Zero-point energy of ⁸⁴Kr¹⁹F⁺ from local energies

The ¹Σ⁺ state of ⁸⁴Kr¹⁹F⁺, not rotating, is modelled in cm⁻¹ on the whole line by

H = −5.267 d²/dx² + V, V = 19570y² + 400y³ + 400y⁴, y = 1 − e⁻ˣ < 1.

Here x = 2.2(r − 1.747) for a bond length r in Å, and the reduced mass 15.491 u gives the kinetic coefficient K = 5.267. V was fitted to CCSD(T)/def2-TZVPP energies from 1.55 to 2.06 Å (rms error 10 cm⁻¹ about its unrounded minimum) and made to keep a single well outside that range; the rounded numbers define H.

Enclose the lowest eigenvalue E₀, and test the spectroscopic formulas for ⁸⁴Kr¹⁹F⁺ against it. All claims are about this model, not about experiment.

Bounds, including any figure marked "at least", are rounded outwards (lower ones down, upper ones up). Slacks and percentages come from the printed numbers.

Expanding, V = 19570(x² − 0.9796x³ + 0.5731x⁴ + …). Perturbation theory then gives levels Y₀₀ + ωₑ(v + ½) − ωₑxₑ(v + ½)², with ωₑ = 2√(5.267·19570) = 642.106502, ωₑxₑ = 4.948162 and Dunham's constant Y₀₀ = 0.026432.

A Morse curve D(y − η)² has levels (2v + 1)√(KD)(1 − η) − K(v + ½)². With D = 19479 and η = −0.00012, V minus that curve is about −0.0002805 − 4.675y + 91y² + 400y³ + 400y⁴, which is at least −0.06 (lowest at y = 0.022). So

E₀ ≥ √(5.267·19479)·1.00012 − 5.267/4 − 0.06 ≥ 318.96.

For A = d/dx + W(y), H = K A†A + U with U = V − KW² + K(1 − y)dW/dy, so E₀ ≥ min U. A linear W repeats the Morse comparison. A term wy² in W would cancel the 400y³ at w ≈ 0.623, and keeps U bounded below for |w| < √(400/5.267) = 8.71. Take

W = −0.48979 + 60.96y + 0.622y²,
U ≈ 319.8128 − 0.00423y − 6.155y² + 0.5811y³ + 398y⁴.

U has minima 319.7890 at y = −0.088 and 319.7890 at y = 0.088, so E₀ ≥ 319.788. That removes 94% of the Morse bound's slack. It is still 0.054 under the best upper bound below, 319.842214. In an uncertified grid solution the discarded K⟨A†A⟩ accounts for 2.6×10⁻⁵ cm⁻¹, and the rest is the mean of U above the bound.

From above, take φ = exp(−60.51x − 61e⁻ˣ). Integrating by parts, 122⟨yⁿ⁺¹⟩ = (0.98 − n)⟨yⁿ⟩ + n⟨yⁿ⁻¹⟩, so ⟨y⟩ = 0.008033, ⟨y²⟩ = 0.00819540446, ⟨y³⟩ = 6.3166×10⁻⁵ and ⟨y⁴⟩ = 0.00020048. The kinetic energy is 5.267·60.51/2, and

E₀ ≤ ⟨H⟩ ≈ 159.353085 + 160.384065 + 0.025266 + 0.080192, at most 319.84261.

The local energy Hφ/φ ≈ 320.02 − 6.426y − 28.51y² + 400y³ + 400y⁴ has variance σ² = 0.60785. Also V ≥ 19500(y + 0.0004)² − 1, which puts E₁ above 948.9. Temple's inequality, E₀ ≥ ⟨H⟩ − σ²/(E₁ − ⟨H⟩), then lowers ⟨H⟩ by 0.60785/(948.9 − 319.84261) ≈ 0.000966, to E₀ ≥ 319.84164.

Now multiply φ by a polynomial F(y). Any positive ψ gives Barta's bound E₀ ≥ min Hψ/ψ, which is the factorization with W = −ψ′/ψ; a linear program chooses F for it. Temple's bound uses the F of lowest energy (Ritz's). Each slack is the distance below 319.842214, relative to the anharmonic shift |E₀ − ωₑ/2| = 1.21.

degree ≤ | Barta | slack | Temple | slack | Ritz (upper) | time
0 | 265.8 | 4470% | 319.84164 | 0.047% | 319.84261 | 300 ms
2 | 319.27 | 47% | 319.84175 | 0.038% | 319.84246 | 400 ms
4 | 319.74 | 8.4% | 319.842210 | 0.00033% | 319.842215 | 400 ms
6 | 319.8399 | 0.19% | 319.842213 | 8.3×10⁻⁵% | 319.842214 | 700 ms
8 | 319.842175 | 0.0032% | 319.842213 | 8.3×10⁻⁵% | 319.842214 | 1.4 s

Barta's certificate for degree ≤ 6 is F = 1 − 4.55×10⁻⁵ y + 0.017316y² − 0.19286y³ − 0.301y⁴ − 0.2295y⁵. Its local energy dips to 319.83994 at y = −0.176, 319.83994 at y = −0.011 and 319.83994 at y = 0.138, while φ has an rms width of 0.090 in y. Sturm's theorem shows that neither F nor (H − 319.8399)(Fφ)/φ has a root with y ≤ 1.

Barta's bound passes Temple's for φ alone at degree 8. For ⁸⁴Kr¹⁹F⁺ the best enclosure is 319.842213 ≤ E₀ ≤ 319.842214 cm⁻¹. Hence ωₑ/2 = 321.05 is too high by at least 1.2, ωₑ/2 − ωₑxₑ/4 = 319.8162 is too low by at least 0.026 and ωₑ/2 − ωₑxₑ/4 + Y₀₀ = 319.842643 is too high by at least 0.00042.

Gaps and ratios use the printed bounds unless stated. Intermediate decimals and uncertified values are each rounded from full precision. The final lower bound is the table's at degree 6, and the worked certificates are lower rungs.